Temple's bound for LiHe₂H₃⁹⁺ as a piece of the triangular lattice

Nuclei 1–6, of charges 1, 3, 2, 1, 2, 1, are fixed in the xy plane at (0,1), (1,0), (1,2), (3,2), (4,1) and (5,2), with x in units of 0.6 and y in units of 0.6√3. An electron in ℝ³, at distances r₁, …, r₆ from them, has H = −½Δ − 1/r₁ − 3/r₂ − 2/r₃ − 1/r₄ − 2/r₅ − 1/r₆ in atomic units. We enclose its ground energy E from a trial function's mean ⟨H⟩ and variance σ².

Bounds are rounded outwards (lower ones down, upper ones up), and gaps come from the printed numbers. Each basis's ⟨H⟩ and Eckart's numerator are rounded up, and ρ and Eckart's denominator down.

The point group is Cs, and no two sites are equivalent. The distances, which the sums use unrounded, are
site | to 1 | to 2 | to 3 | to 4 | to 5 | to 6 | others' charge/distance, summed | ⟨H⟩ in its 1s orbital
1 | 0 | 1.2 | 1.2 | 2.08 | 2.4 | 3.17 | 5.80 | −5.42
2 | 1.2 | 0 | 2.08 | 2.4 | 2.08 | 3.17 | 3.49 | −7.99
3 | 1.2 | 2.08 | 0 | 1.2 | 2.08 | 2.4 | 4.49 | −6.44
4 | 2.08 | 2.4 | 1.2 | 0 | 1.2 | 1.2 | 5.90 | −5.51
5 | 2.4 | 2.08 | 2.08 | 1.2 | 0 | 1.2 | 4.49 | −6.44
6 | 3.17 | 3.17 | 2.4 | 1.2 | 1.2 | 0 | 4.59 | −4.56

The ground state has no node, so the group leaves it unchanged, and all trial functions below are invariant too. If ρ is at most the next level of that symmetry, then ⟨(H−E)(H−ρ)⟩ ≥ 0, so E ≥ ⟨H⟩ − σ²/(ρ − ⟨H⟩) once ⟨H⟩ < ρ. Birman–Schwinger with N Sturmian shells on each of the 6 sites and a bounded tail certifies these floors under the first three such levels:
N | lowest | second | third | time
2 | −14.3 | −11.0 | −11.0 | 30 ms
4 | −9.88 | −7.41 | −7.09 | 40 ms
6 | −8.69 | −7.03 | −6.52 | 0.1 s
8 | −8.35 | −6.95 | −6.41 | 0.5 s
10 | −8.219 | −6.921 | −6.374 | 2.0 s
So take ρ = −6.93.

As a first trial function u, add up
3e^(−r₂²) + 10e^(−8r₂²).
With T = −½Δ and V = T − H, normalized u has ⟨T⟩ = 4.227, ⟨V⟩ = 11.946, ‖Tu‖² = 59.3, 2⟨Tu,Vu⟩ = 176.1 and ⟨V²⟩ = 204.3. So ⟨H⟩ is in [−7.719, −7.718] and σ² = ‖Hu‖² − ⟨H⟩² ≈ 59.3 − 176.1 + 204.3 − 59.6, from unrounded integrals, is at most 27.9, which gives E ≥ −7.719 − 27.9/0.788 ≥ −43.2.

Now give each site Gaussians with exponents 0.2×2.5ʲ, j = 0–31 for s, 1–10 for p, 1–6 for d and 2–4 for f, and keep their combinations of that symmetry; the interval integrals take 16 s. Temple uses the Ritz vector, and Lehmann's bound is Temple's maximized over the basis, which grows in j or in angular momentum, whichever gives the smaller σ². The split is the percentage of σ² within 0.04 of a site, from 0.04 to 0.4, and beyond 0.4 (uncertified).
basis | size | ⟨H⟩ | σ² ≤ | split | Temple | Lehmann | its gap/(−E)
s, j≤3 | 24 | −7.612 | 18.8 | 37/53/10 | −35.18 | −28.90 | 264%
s, j≤6 | 42 | −8.012 | 14.9 | 85/13/2 | −21.79 | −17.52 | 118%
s, j≤10 | 66 | −8.024 | 3.19 | 91/2/7 | −10.94 | −10.56 | 31%
s, j≤15 | 96 | −8.024 | 0.559 | 55/7/38 | −8.54 | −8.52 | 6.1%
s, j≤20 | 126 | −8.024 | 0.283 | 12/13/75 | −8.29 | −8.25 | 2.8%
sp, j≤20 | 246 | −8.0720 | 0.0549 | 55/4/41 | −8.121 | −8.116 | 0.54%
sp, j≤25 | 276 | −8.0720 | 0.0280 | 12/8/80 | −8.097 | −8.090 | 0.22%
spd, j≤25 | 384 | −8.07447 | 0.00502 | 61/4/35 | −8.0789 | −8.0786 | 0.051%
spd, j≤31 | 420 | −8.07447 | 0.00218 | 11/9/80 | −8.0764 | −8.0761 | 0.020%
spdf, j≤31 | 492 | −8.074581 | 0.000585 | 36/10/54 | −8.07510 | −8.07504 | 0.0057%
In the last row Temple's bound is 0.000585/1.14 ≈ 0.00051 under ⟨H⟩, and beats the Sturmian floor −8.219.

Raising the top exponent from 1907 to 186265 divides σ² by 5.7 and lifts Temple's bound by 2.4, while the unrounded ⟨H⟩ moves by 6×10⁻⁵. A missing cusp costs variance in proportion to (charge × ψ)² at the site. The best ψ has |ψ| = 0.23 at {1}, |ψ| = 2.8 at {2}, |ψ| = 0.13 at {3}, |ψ| = 0.042 at {4}, |ψ| = 0.093 at {5} and |ψ| = 0.0083 at {6}, which, counting every site, predicts shares of <1%, 100%, <1%, <1%, <1% and <1%; within 0.04 of the sites, the row s, j≤10 has <1%, 100%, <1%, <1%, <1% and <1%.

Leaving out some of the 492 functions moves the two unrounded bounds as follows:
left out | ⟨H⟩ rises by | Lehmann falls by
j>10 | 5.6×10⁻⁵ | 1.5
exponents up to 0.5 | 0.00061 | 0.0037
p | 0.0034 | 0.043
d | 0.0019 | 0.010
f | 0.00010 | 0.0010
those on {1} | 0.0019 | 0.025
those on {2} | 0.79 | 1.2
those on {3} | 0.0012 | 0.0010
those on {4} | 6.1×10⁻⁵ | 0.00024
those on {5} | 0.00071 | 0.00070
those on {6} | 3.9×10⁻⁶ | 4.6×10⁻⁵

The second level's floor from N = 2, −11.0, is under E itself and can't serve as ρ. With ρ = −7.41 from N = 4, Temple's last gap would be 0.00088 in place of 0.00051. Lehmann's method with two levels under ρ = −6.38 gives E ≥ −8.07489. Its floor for the second level of this symmetry, with the second Ritz value, puts that level in [−6.89057, −6.88956], which is [1.1840, 1.1854] above E. By Eckart's inequality, at most (⟨H⟩ − E)/(ρ − E) ≤ 0.00031/1.14 ≤ 0.00028 of the last Ritz vector's squared norm lies outside the true state. Altogether −8.07489 ≤ E ≤ −8.074581.